Casimir inequalities for the spin-(½, 2, ½) Heisenberg ladder with decorated rungs

Each cell n ∈ ℤ has spins aₙ, bₙ and cₙ of lengths ½, 2 and ½ (ħ = 1), and

H = Σₙ [4 (aₙ·aₙ₊₁ + cₙ·cₙ₊₁) + aₙ·bₙ + bₙ·cₙ].

Bound the ground-state energy per cell, e, in exact rationals by adding angular momenta.

Bounds and percentage ranges are rounded outwards (lower ends down, upper ends up), but a fraction's decimal after ≈ is rounded to the nearest. The gap and percentages come from the printed bounds.

Averaged over n, let x = ⟨aₙ·aₙ₊₁ + cₙ·cₙ₊₁⟩/2 and y = ⟨aₙ·bₙ + bₙ·cₙ⟩/2, so that e = 8x + 2y. A block here is two groups of spins, with one coupling inside each and one between them. The pairs in a group of total length A add up to [A(A + 1) − Σs(s + 1)]/2, and groups of lengths A ≥ B have a scalar product in [−B(A + 1), AB]. A block's lowest level, averaged over its images under the lattice's symmetries, is a linear inequality on the means, and a linear program combines these.

Single bonds give x ≥ −3/4 and y ≥ −3/2, so e ≥ −6 − 3 = −9.

Blocks of three spins:
- a₂·(a₁ + a₃) ≥ −½×(1 + 1), so x ≥ −1/2 (the last optimum had −3/4).
- a₁·(b₁ + a₂) ≥ −½×(5/2 + 1), so x + y ≥ −7/4 (was −9/4).
Then e = 6x + 2(x + y) ≥ −3 − 7/2 = −13/2 = −6.5. An optimal point is x = −1/2, y = −5/4.

Blocks of four spins:
- a₂·(a₁ + b₂ + a₃) ≥ −½×(3 + 1), so 2x + y ≥ −2 (was −9/4).
Then e = 4x + 2(2x + y) ≥ −2 − 4 = −6. An optimal point is x = −1/2, y = −1. Such blocks of five or six gain nothing in x and y alone.

All two-group blocks of up to six among seven consecutive spins (ordered a₁, b₁, c₁, a₂, …), with 10 unknowns, stay at −6.

From above, take products of blocks in which two groups at full length are coupled to their least total spin. The projection theorem gives the moments, and a bond between blocks has their product. Periods of 1, 2 and 3 cells were searched.
- Single spins, repeated every two cells: point a₁, c₁, b₂ up and b₁, a₂, c₂ down. Then x = −1/4 and y = −1, so e ≤ −4.
- Pairs: nothing lower was found.
- Up to five spins, repeated every two cells: couple b₁ + a₂ (spin 5/2) with a₁ to total spin 2, pointing up, so that ⟨a₁·b₁⟩ = −7/5, ⟨a₁·a₂⟩ = −7/20, ⟨bᶻ₁⟩ = 28/15, ⟨aᶻ₂⟩ = 7/15 and ⟨aᶻ₁⟩ = −1/3; couple c₁ + b₂ (spin 5/2) with c₂ to total spin 2, pointing down, so that ⟨c₁·c₂⟩ = −7/20, ⟨b₂·c₂⟩ = −7/5, ⟨cᶻ₁⟩ = −7/15, ⟨bᶻ₂⟩ = −28/15 and ⟨cᶻ₂⟩ = 1/3. Then x = (−2×7/20 − 2×7/45)/4 = −91/360 and y = (−2×7/5 − 2×196/225)/4 = −511/450, so e ≤ −322/75 ≈ −4.2933.

Numerically, locally translation-invariant density matrices on 8 spins certify e ≥ −5.463 (0.5 s for the best cluster tried), and a matrix-product state of bond dimension 32 certifies e ≤ −5.218 (1 s). The gap between the rational bounds −6 and −322/75 is 1.71, about 33% of |e| ≈ 5.218. By the numerical bounds, the rational lower bound's own error is 31 to 46% of that gap.

The matrix-product state has x = −0.376 and y = −1.105 (uncertified). Its excess over −6, which includes its own error, is the sum of each inequality's slack times its multiplier:

inequality | slack | multiplier | product
x ≥ −1/2 | 0.124 | 4 | 0.496
2x + y ≥ −2 | 0.143 | 2 | 0.286

These products, from the rounded means, add up to 0.782.

With coupling J on the y bonds, e = 8x + 2Jy. The inequalities above give:

J | optimal x, y | e ≥
0 to 2 | −1/2, −1 | −4 − 2J
2 to 16 | −1/4, −3/2 | −2 − 3J